Rydberg blockade on a king's graph with vacancies (15 atoms), at detuning Δ = 1

15 atoms sit on a square grid of spacing 1 (dots are empty):
  .  1  2  3  4
  5  .  6  .  .
  7  8  .  9 10
 11 12 13 14 15
A radius of 1.6 blockades 27 pairs. No such pair may be doubly excited. In units of half the Rabi frequency, H = −Σ σˣᵢ − Δk on the allowed configurations, where k counts excited atoms and Δ = 1. Bound the lowest energy E₀.

Bounds, including those on Hψ/ψ, ⟨k⟩ and the cliques' levels, are rounded outwards (lower ones down, upper ones up). Widths come from the printed bounds.

Keeping the blockade only inside the cliques {1,5}, {2,3,6}, {4}, {7,8,11,12}, {9,10,14,15}, {13} enlarges the space, which can only lower the energy. Each clique is then a superatom whose drive grows as √size, with lowest level −(1 + √(1 + 4×4))/2 > −2.562, −(1 + √(1 + 4×3))/2 > −2.303, −(1 + √(1 + 4×2))/2 = −2 and −(1 + √(1 + 4×1))/2 > −1.619, so E₀ ≥ −2×2.562 − 2.303 − 2 − 2×1.619 = −12.665.

Off-diagonal elements are ≤ 0, so E₀ ≥ min Hψ/ψ for any ψ > 0 (Barta). The N(k) configurations with k excitations leave at most F(k) atoms free to be excited. Take ψ = 0.84ᵏ. Then Hψ/ψ (last column) is lowest for an excited set that leaves the most free:
k | N | such a set | its free atoms | F | −k/0.84 − k − 0.84F ≥
0 | 1 | {} | {1…15} | 15 | −12.6
1 | 15 | {4} | {1,2,5…15} | 13 | −13.12
2 | 78 | {2,4} | {5,7…15} | 10 | −12.79
3 | 171 | {2,4,5} | {9…15} | 7 | −12.46
4 | 150 | {2,4,5,11} | {9,10,13,14,15} | 5 | −12.97
5 | 44 | {2,4,5,11,13} | {10,15} | 2 | −12.64
6 | 4 | {2,4,5,10,11,13} | {} | 0 | −13.15
So this ψ gives E₀ ≥ −13.15. From above, ψ = 0.85ᵏ weights the rows by N×0.7225ᵏ ≈ 1, 10.8, 40.7, 64.5, 40.9, 8.66, 0.569. The unrounded weights give ⟨k⟩ ≥ 2.967, so E₀ ≤ −(1 + 2/0.85)⟨k⟩ ≤ −9.94.

Now let ψ be any function of k. Barta gives E₀ ≥ −12.76 if every ratio r(k) = ψ(k+1)/ψ(k) has F(k)r(k) ≤ 12.76 − k − k/r(k−1). Rounding each down:
  r(0) = 12.76/15 → 0.85
  r(1) = (12.76 − 1 − 1/0.85)/13 → 0.814
  r(2) = (12.76 − 2 − 2/0.814)/10 → 0.83
  r(3) = (12.76 − 3 − 3/0.83)/7 → 0.877
  r(4) = (12.76 − 4 − 4/0.877)/5 → 0.839
  r(5) = (12.76 − 5 − 5/0.839)/2 → 0.9
and finally 12.76 − 6 − 6/0.9 ≈ 0.093 ≥ 0. This is a tridiagonal eigenproblem with squared off-diagonals (k+1)F(k) = 15, 26, 30, 28, 25, 12. Rayleigh's upper bound replaces F(k) by its mean (k+1)N(k+1)/N(k), giving 15, 2²×78/15 ≈ 20.8, 3²×171/78 ≈ 19.7, 4²×150/171 ≈ 14.0, 5²×44/150 ≈ 7.33, 6²×4/44 ≈ 3.27.

Or each excited atom brings its own factor:
atoms | neighbours | factor | true occupation ≈
4 | 4: {3} | 1.2 | 0.67
1 | 1: {2,5,6} | 0.67 | 0.04
2 | 2: {1,3,6} | 0.85 | 0.31
3 | 3: {2,4,6} | 0.67 | 0.03
5 | 5: {1,7,8} | 1.2 | 0.60
10, 15 | 10: {9,14,15} | 0.85 | 0.30
11 | 11: {7,8,12} | 1.06 | 0.59
7 | 7: {5,8,11,12} | 0.56 | 0.03
12 | 12: {7,8,11,13} | 0.55 | 0.04
13 | 13: {8,9,12,14} | 1.2 | 0.58
14 | 14: {9,10,13,15} | 0.47 | 0.03
6 | 6: {1,2,3,8,9} | 0.85 | 0.27
9 | 9: {6,10,13,14,15} | 0.47 | 0.02
8 | 8: {5,6,7,11,12,13} | 0.37 | 0.004
Of the 463 configurations, none is worse than the first of these three:
  none excited, all free: −2×0.67 − 4×0.85 − 3×1.2 − 0.56 − 0.37 − 2×0.47 − 1.06 − 0.55 ≥ −11.820
  {1,3,8,14} excited, none free: −4 − 2/0.67 − 1/0.37 − 1/0.47 ≥ −11.816
  {1,3,8,9} excited, none free: −4 − 2/0.67 − 1/0.37 − 1/0.47 ≥ −11.816
So E₀ ≥ −11.820, against −13.15 with one factor.

Barta's and Rayleigh's bounds, each optimized separately, with parameters counted after symmetry and widths relative to the 4.747 that driving provably gains below −6:
  ψ(k), from the two tridiagonal eigenvalues (6 parameters): [−12.7509, −10.0252], 57%
  a factor per excited atom (14 parameters): [−11.8030, −10.7236], 23%
  × a function of k (19 parameters): [−11.4332, −10.7295], 15%
  × a factor per free atom (30 parameters, 0.1 s): [−10.8432, −10.7452], 2.1%
  × pair factors at distance 2 in the blockade graph (50 parameters, 0.3 s): [−10.8166, −10.7456], 1.5%
  eigenvector (all 463 configurations): [−10.7471, −10.7470]

Elsewhere ψ(k) gives [−3.34, −3.05] at Δ = −4, [−9.40, −7.49] at Δ = 0, [−16.95, −13.91] at Δ = 2 and [−120.61, −120.16] at Δ = 20. For large Δ the ends approach −6Δ − 12/Δ and −6Δ − 3.27/Δ.